A lower bound worked in full for ClNP, (3e, 3o)

The model geometry is Cs, with these bond lengths in Å: P–N 1.56; N–Cl 1.72. Angle: Cl–N–P 130°. H is the Coulomb Hamiltonian of 3 electrons in the 3 natural orbitals of a ²A′ CASSCF/cc-pVDZ solution, with 18 inner orbitals (15 a′, 3 a″) kept full.

Orbitals (Cs labels; main atomic weights):
1 (a″): π(P–N); N 2p 56%, P 3p 42%
2 (a′): on P; P 3p 87%
3 (a″): π*(P–N); P 3p 56%, N 2p 41%

With E_pq = Σ_σ a†_pσ a_qσ, and leaving out the constant energy of the nuclei and inner orbitals, H = Σ h_pq E_pq + ½ Σ (pq|rs)(E_pq E_rs − δ_qr E_ps). The integrals below, rounded to whole millihartrees (mEh), define this finite model, whose lower bounds say nothing about the continuum. Those not related to them by permutation symmetry are zero.
h₁₁ = −1218, h₂₂ = −977, h₃₃ = −955, h₁₃ = 59
(11|11) = 454, (22|22) = 388, (33|33) = 444, (11|22) = 324, (11|33) = 437, (22|33) = 337
(12|12) = 10, (13|13) = 141, (23|23) = 15
(11|13) = −82, (12|23) = 8, (13|22) = 33, (13|33) = −65

Enclose its lowest doublet energy E by a trial state and a certificate short enough to check.

Energy bounds are rounded outwards (lower ones down, upper ones up), and floors on eigenvalues and the certificate's constant are rounded down. Gaps come from the printed energies.

The determinant Φ with occupations |210⟩ has E₀ = 2h₁₁ + h₂₂ + (11|11) + 2(11|22) − (12|12) = −2321. These orthogonal functions have its spin:
E₃₁²Φ/2, with coupling to Φ (13|13) = 141, lies −2h₁₁ + 2h₃₃ − (11|11) + (33|33) − 2(11|22) + 2(22|33) + (12|12) − (23|23) = 537 above it
On Φ and these, H − E₀ has the lower triangle [0; 141, 537]. The coefficients 1, −0.25 give E ≤ −2321 − 36.9375/1.0625 ≤ −2355.76. Full CI, which is numerically exact, gives E ≤ −2356.570, so the correlation energy E₀ − E is 35.570 mEh.

On 3 electrons, H is a sum over pairs of K = (h + h′)/2 + v, where h and h′ act on the pair's two electrons and v is their repulsion. A doublet has on average 1.5 singlet and 1.5 triplet pairs. Each costs at least K's lowest eigenvalue for its spin (the D condition). The normalized pair 11 has 2×(−1218)/2 + 454 = −764.0, and 12 has (−1218 − 977)/2 + 324 ± 10. Here are K's blocks, as rounded lower triangles, each with a floor on its eigenvalues that was proved by exact elimination.
Singlet 11, 13, 22, 33: [−764.0; −74.2, −508.5; 10.0, 11.3, −589.0; 141.0, −50.2, 15.0, −511.0] ≥ −834.3
Singlet 12, 23: [−763.5; 70.5, −614.0] ≥ −791.6
Triplet 12, 23: [−783.5; −54.5, −644.0] ≥ −802.3
Triplet 13: −790.5
So E ≥ −1.5×834.3 − 1.5×802.3 = −2454.9, a gap of 276% of the correlation energy.

Holes give the Q condition. The full shell has the Fock elements F₁₁ = −1218 + 454 + 2×324 − 10 + 2×437 − 141 = 607, F₂₂ = −977 + 388 + 2×324 − 10 + 2×337 − 15 = 708, F₃₃ = −955 + 444 + 2×437 − 141 + 2×337 − 15 = 881 and F₁₃ = −30, and the energy tr(h + F) = −954. Its 3 holes have −F for h and the same repulsion, and form 1.5 singlet and 1.5 triplet pairs.
Singlet 11, 13, 22, 33: [−153.0; −94.8, −166.0; 10.0, 11.3, −320.0; 141.0, −70.7, 15.0, −437.0] ≥ −498.8
Singlet 12, 23: [−323.5; 56.0, −442.5] ≥ −464.8
Triplet 12, 23: [−343.5; −40.0, −472.5] ≥ −483.9
Triplet 13: −448.0
So E ≥ −954 − 1.5×498.8 − 1.5×483.9 ≥ −2428.1, a gap of 201%.

Subtracting squares first does better. Let γ_pq = ⟨E_pq⟩ and Γ_pq,rs = Σ_στ ⟨a†_pσ a†_qτ a_sτ a_rσ⟩ = Γ_qp,sr = Γ_rs,pq in a real state, so that ⟨H⟩ = Σ h_pq γ_pq + ½ Σ (pr|qs) Γ_pq,rs. ‖B‖² is ⟨B†B⟩ summed over any spin components, P†_pq = a†_p↑a†_q↓ + a†_q↑a†_p↓ (one term if p = q), and σ_pq = a†_p σ a_q with Pauli's matrices.
s₁ = ‖P†₁₃ − 0.6P†₁₁ − 0.15P†₃₃‖² = 2.3825 − 1.36γ₁₁ − 1.0225γ₃₃ + 1.5γ₁₃ + 0.18Γ₁₁,₁₁ + Γ₁₃,₁₃ + Γ₁₃,₃₁ + 0.01125Γ₃₃,₃₃ − 1.2Γ₁₁,₁₃ + 0.09Γ₁₁,₃₃ − 0.3Γ₁₃,₃₃
s₂ = ‖σ₁₃ − 0.25σ₃₁ + 0.24σ₃₃ − 0.07σ₂₂‖² = 0.1875γ₁₁ + 0.0147γ₂₂ + 3.1728γ₃₃ − 0.36γ₁₃ − 2.125Γ₁₃,₁₃ − 1.0625Γ₁₃,₃₁ − 0.0147Γ₂₂,₂₂ + 0.0336Γ₂₃,₂₃ + 0.0672Γ₂₃,₃₂ − 0.1728Γ₃₃,₃₃ + 1.5Γ₁₁,₃₃ + 0.21Γ₁₂,₂₃ + 0.105Γ₁₂,₃₂ − 1.08Γ₁₃,₃₃
s₃ = ‖P†₂₂ + 0.07P†₁₁‖² = 1.0049 − 0.0049γ₁₁ − γ₂₂ + 0.00245Γ₁₁,₁₁ + 0.5Γ₂₂,₂₂ + 0.07Γ₁₁,₂₂
s₄ = ‖P†₁₁ + 0.63P†₁₃ + 0.25P†₃₃‖² = 1.8563 − 1.3969γ₁₁ − 0.4594γ₃₃ − 1.575γ₁₃ + 0.5Γ₁₁,₁₁ + 0.3969Γ₁₃,₁₃ + 0.3969Γ₁₃,₃₁ + 0.03125Γ₃₃,₃₃ + 1.26Γ₁₁,₁₃ + 0.25Γ₁₁,₃₃ + 0.315Γ₁₃,₃₃

In ⟨H⟩ − 175.5s₁ − 73.4s₂ − 90.4s₃ − 1.7s₄, these coefficients change:
constant: −2.3825×175.5 − 1.0049×90.4 − 1.8563×1.7 ≥ −512.13
γ₁₁: −1218 + 1.36×175.5 − 0.1875×73.4 + 0.0049×90.4 + 1.3969×1.7 ≈ −990.26
γ₂₂: −977 − 0.0147×73.4 + 90.4 ≈ −887.68
γ₃₃: −955 + 1.0225×175.5 − 3.1728×73.4 + 0.4594×1.7 ≈ −1007.65
γ₁₃: 118 − 1.5×175.5 + 0.36×73.4 + 1.575×1.7 ≈ −116.15
Γ₁₁,₁₁: 227 − 0.18×175.5 − 0.00245×90.4 − 0.5×1.7 ≈ 194.34
Γ₁₃,₁₃: 437 − 175.5 + 2.125×73.4 − 0.3969×1.7 ≈ 416.8
Γ₁₃,₃₁: 141 − 175.5 + 1.0625×73.4 − 0.3969×1.7 ≈ 42.81
Γ₂₂,₂₂: 194 + 0.0147×73.4 − 0.5×90.4 ≈ 149.88
Γ₂₃,₂₃: 337 − 0.0336×73.4 ≈ 334.53
Γ₂₃,₃₂: 15 − 0.0672×73.4 ≈ 10.07
Γ₃₃,₃₃: 222 − 0.01125×175.5 + 0.1728×73.4 − 0.03125×1.7 ≈ 232.66
Γ₁₁,₁₃: −164 + 1.2×175.5 − 1.26×1.7 ≈ 44.46
Γ₁₁,₂₂: 10 − 0.07×90.4 ≈ 3.67
Γ₁₁,₃₃: 141 − 0.09×175.5 − 1.5×73.4 − 0.25×1.7 = 14.68
Γ₁₂,₂₃: 16 − 0.21×73.4 ≈ 0.59
Γ₁₂,₃₂: 66 − 0.105×73.4 ≈ 58.29
Γ₁₃,₃₃: −130 + 0.3×175.5 + 1.08×73.4 − 0.315×1.7 ≈ 1.39
Sharing each, unrounded, among its equal moments gives new integrals, and a new K.
Singlet 11, 13, 22, 33: [−601.59; −9.63, −539.35; 3.67, 11.31, −587.92; 14.68, −40.08, 15.00, −542.34] ≥ −605.06
Singlet 12, 23: [−604.97; 0.40, −603.07] ≥ −605.06
Triplet 12, 23: [−624.97; 0.18, −623.20] ≥ −625.00
Triplet 13: at least −624.98
So E ≥ −512.13 − 1.5×605.06 − 1.5×625.00 = −2357.22, a gap of 1.8%, and with the short trial state −2357.22 ≤ E ≤ −2355.76.

What each square buys, with the weights optimized afresh each time:
square | E ≥ with those up to it | E ≥ with all but it
s₁ | −2386.0 | −2453.0
s₂ | −2376.6 | −2380.8
s₃ | −2357.5 | −2376.5
s₄ | −2357.2 | −2357.5

A semidefinite program over all squares of aa, a†a† and a†a (DQG) certifies −2356.877 (a gap of 0.86%, in 0.03 s). Adding T1 and T2′, the sums of two squares of cubic operators whose three-electron terms cancel, gives −2356.571 (exact but for rounding).